C–H stretches of bromoacetyl bromide with 2 quanta

In bromoacetyl bromide (SMILES O=C(Br)CBr), with the dihedral O–C–C–Br near 105°, take 2 C–H bonds that share their C atom, and no other motion. With Δrᵢ a bond's extension and Morse parameters a = 1.94 Å⁻¹, let xᵢ = aᵢΔrᵢ ∈ ℝ, pᵢ = −i∂/∂xᵢ and yᵢ = 1 − exp(−xᵢ). Masses, angles and B3LYP/def2-SVP force constants, rounded, give in cm⁻¹

H = 68.2(p₁² + p₂²) − 3.92p₁p₂ + 36800y₁² + 36500y₂² + 60y₁y₂.

With eigenvalues E₀ ≤ E₁ ≤ … counted by multiplicity, enclose the cluster E₃ to E₅, in which the bonds share 2 quanta. All claims are about this model, not about experiment.

Bounds, including derived ones and the highest Ritz value, are rounded outwards (lower ones down, upper ones up), and the fraction paid for each cross term is rounded up. Percentages come from the printed numbers.

Uncoupled, the Morse levels are 3168.444(v + ½) − 68.2(v + ½)² for bond 1 and 3155.503(v + ½) − 68.2(v + ½)² for bond 2. In products of those states the cluster's diagonal energies are 9055.7 for |20⟩; 9179.3 for |11⟩; 9029.8 for |02⟩. Moving one quantum gives elements such as ⟨20|H|11⟩ = −56.4; for harmonic bonds 1 and 2 with a single quantum it would be −1.96·23.18 + 30/23.18 = −44.1, where 23.18 is the geometric mean of √(36800/68.2) and √(36500/68.2). The eigenvalues of this block are the usual local-mode estimate, and are not bounds.

To count levels, pay for each cross term out of its two squares (2|ab| ≤ a² + b²). That leaves 0.971 of the pᵢ² terms and 0.999 of the yᵢ² terms, so H is at least a sum of Morse oscillators with levels 3120.602(v + ½) − 66.2222(v + ½)² for bond 1 and 3107.857(v + ½) − 66.2222(v + ½)² for bond 2. It gives E₃ ≥ 8899.4, which is 101 too low. But it has just 6 states with at most 2 quanta, and the lowest of the others, |03⟩, proves E₆ ≥ 11610.

That is 2394 above the highest Ritz value in those 6 products, 9216.10, so Temple's inequality, with that Ritz vector's variance, gives E₅ ≥ 9213.06. For the other levels it would divide by spacings inside the cluster. Lehmann's method needs only the outer gap: if (H − λ)(H − 11610) is negative on a j-dimensional space, then E_(6−j) > λ. The table gives the distance between Lehmann's and Ritz's bounds before rounding, for three levels and for the widest in the cluster, which is also given relative to the cluster's spread of 214.

quanta in the basis | functions | E₀ | E₃ | E₅ | widest | widest/spread | time
≤ 2 | 6 | 0.021 | 2.4 | 3.0 | 3.0 | 1.4% | 20 ms
≤ 4 | 15 | 0.00015 | 0.43 | 0.22 | 0.43 | 0.20% | 20 ms
≤ 6 | 28 | 2.3×10⁻⁶ | 0.0065 | 0.0034 | 0.0065 | 0.0030% | 20 ms
≤ 8 | 45 | 1.2×10⁻⁷ | 0.00015 | 9.6×10⁻⁵ | 0.00015 | 7.0×10⁻⁵% | 30 ms

The best enclosures are 3127.56620 ≤ E₀ ≤ 3127.56621 and the following. The last column is the Ritz state's weight on products with all quanta in one bond, uncertified.

level | enclosure | block's eigenvalue | which is | weight
E₃ | [9000.38769, 9000.38785] | 9001.374 | too high | 0.84
E₄ | [9046.55331, 9046.55346] | 9047.59 | too high | 0.98
E₅ | [9214.80967, 9214.80977] | 9215.83 | too high | 0.17

The same calculation encloses the lower clusters. The lowest 2 levels of a cluster span [83.623, 83.624] with 1 quantum and [46.165, 46.166] with 2. So for these C–H bonds the span provably shrinks from 1 to 2 quanta.

Gaps and ratios use the printed bounds unless stated. Intermediate decimals and uncertified values are each rounded from full precision.